The transverse-field Ising model on a 16-site fragment of the simple cubic lattice, at Γ = 1

With Pauli matrices on 16 sites, H = C − Γ Σ Xᵢ and C = Σ J ZᵢZⱼ over 21 bonds:
J = 1 on 1–2, 1–5, 2–6, 3–4, 3–11, 4–12, 5–6, 5–13, 6–7, 6–9, 6–14, 7–8, 7–10, 8–11, 9–10, 10–11, 11–12, 11–15, 12–16, 13–14, 15–16
Bound the lowest energy E₀.

Bounds are rounded outwards (lower ones down, upper ones up), and the values g(b) are rounded down before they are summed. Errors come from the printed bounds.

C is least, −21, in 2 configurations, such as {1,3,6,8,10,12,13,15} down. So −21 − 16×1 = −37 ≤ E₀ ≤ −21. Give each site half of its bonds' energy, of size at most ½Σ|J|. Xᵢ anticommutes with that, so E₀ ≥ −10×√(1² + 1²) − 4×√(1² + 1.5²) − 2×√(1² + 2.5²) ≥ −26.739.

No off-diagonal element is positive, so E₀ ≥ min Hψ/ψ over configurations, for any ψ > 0 (Barta). Take ψ = r^(C/2) with r = 0.68. If flipping site i raises C by 2bᵢ, then Hψ/ψ = Σ g(bᵢ) with g(b) = −b/2 − 0.68ᵇ, which is at least −2.646 at b = 5, −1.815 at 3, −1.463 at 2, −1.18 at 1, −1 at 0, −0.971 at −1, −1.163 at −2, −1.681 at −3, −4.378 at −5. The worst configuration at 8 of the 20 values of C:
C | configurations | down spins of the worst | Hψ/ψ
−21 | 2 | {1,3,6,8,10,12,13,15} | 2g(5) + 4g(3) + 10g(2) ≥ −27.182
−17 | 36 | {2,4,5,7,9,11,14} | 2g(5) + 3g(3) + 8g(2) + g(1) + g(0) + g(−2) ≥ −25.784
−15 | 54 | {1,3,6,8,10,13,15} | g(5) + 4g(3) + 8g(2) + 2g(0) + g(−3) ≥ −25.291
−7 | 3354 | {2,4,5,7,9,14} | g(5) + 2g(3) + 6g(2) + g(1) + 2g(0) + g(−1) + 2g(−2) + g(−5) ≥ −25.909
1 | 11,502 | {2,5,7,14} | 3g(3) + 4g(2) + g(0) + g(−1) + 5g(−2) + g(−3) + g(−5) ≥ −25.142
7 | 3354 | {2,5,6,7,9,14} | 2g(2) + 3g(1) + 4g(0) + 4g(−2) + g(−3) + 2g(−5) ≥ −25.555
13 | 270 | {1,13} | 2g(2) + g(1) + 2g(0) + 6g(−2) + 3g(−3) + 2g(−5) ≥ −26.883
21 | 2 | {} | 10g(−2) + 4g(−3) + 2g(−5) ≥ −27.11
The other 12 values of C give at least −26.656, so Barta's bound is E₀ ≥ −27.182.

The eigenvector certifies −24.40375 ≤ E₀ ≤ −24.40374. It has mean X ≈ 0.43, and weight ≈ 0.44 on the 2 minima of C. Optimized Barta and Rayleigh bounds, with sizes counted after symmetry, and errors from that upper end relative to the 3.40374 that it gains below −21:
  log ψ ∝ C (1 parameter, 0.1 s): −27.167 (81%) and −23.417 (29%)
  a weight per bond (8 parameters, 0.2 s): −26.495 (61%) and −23.634 (23%)
  + ZᵢZⱼ at distance 2 (19 parameters, 0.8 s): −24.932 (16%) and −24.126 (8.2%)
  + all ZᵢZⱼ (39 parameters, 0.8 s): −24.755 (10%) and −24.311 (2.7%)
  + any function of each bᵢ (44 parameters, 2 s): −24.569 (4.9%) and −24.360 (1.3%)
Minimizing ⟨H⟩ subject only to ⟨O†O⟩ ≥ 0 needs no enumeration. It gives −24.835 (13%; 123 moments) with O spanned by 1 and single Paulis, −24.835 (13%; 249 moments, 0.1 s) with bond ZZ too and −24.443 (1.2%; 1492 moments, 3 s) with all bond strings.

The two simple lower bounds at other fields, each retuned:
Γ | anticommutation ≥ | r | Barta ≥ | E₀ ≤
0.25 | −21.42 | 0.486 | −21.72 | −21.21
3 | −52.85 | 0.8526 | −52.95 | −49.86
10 | −161.57 | 0.9514 | −161.59 | −160.52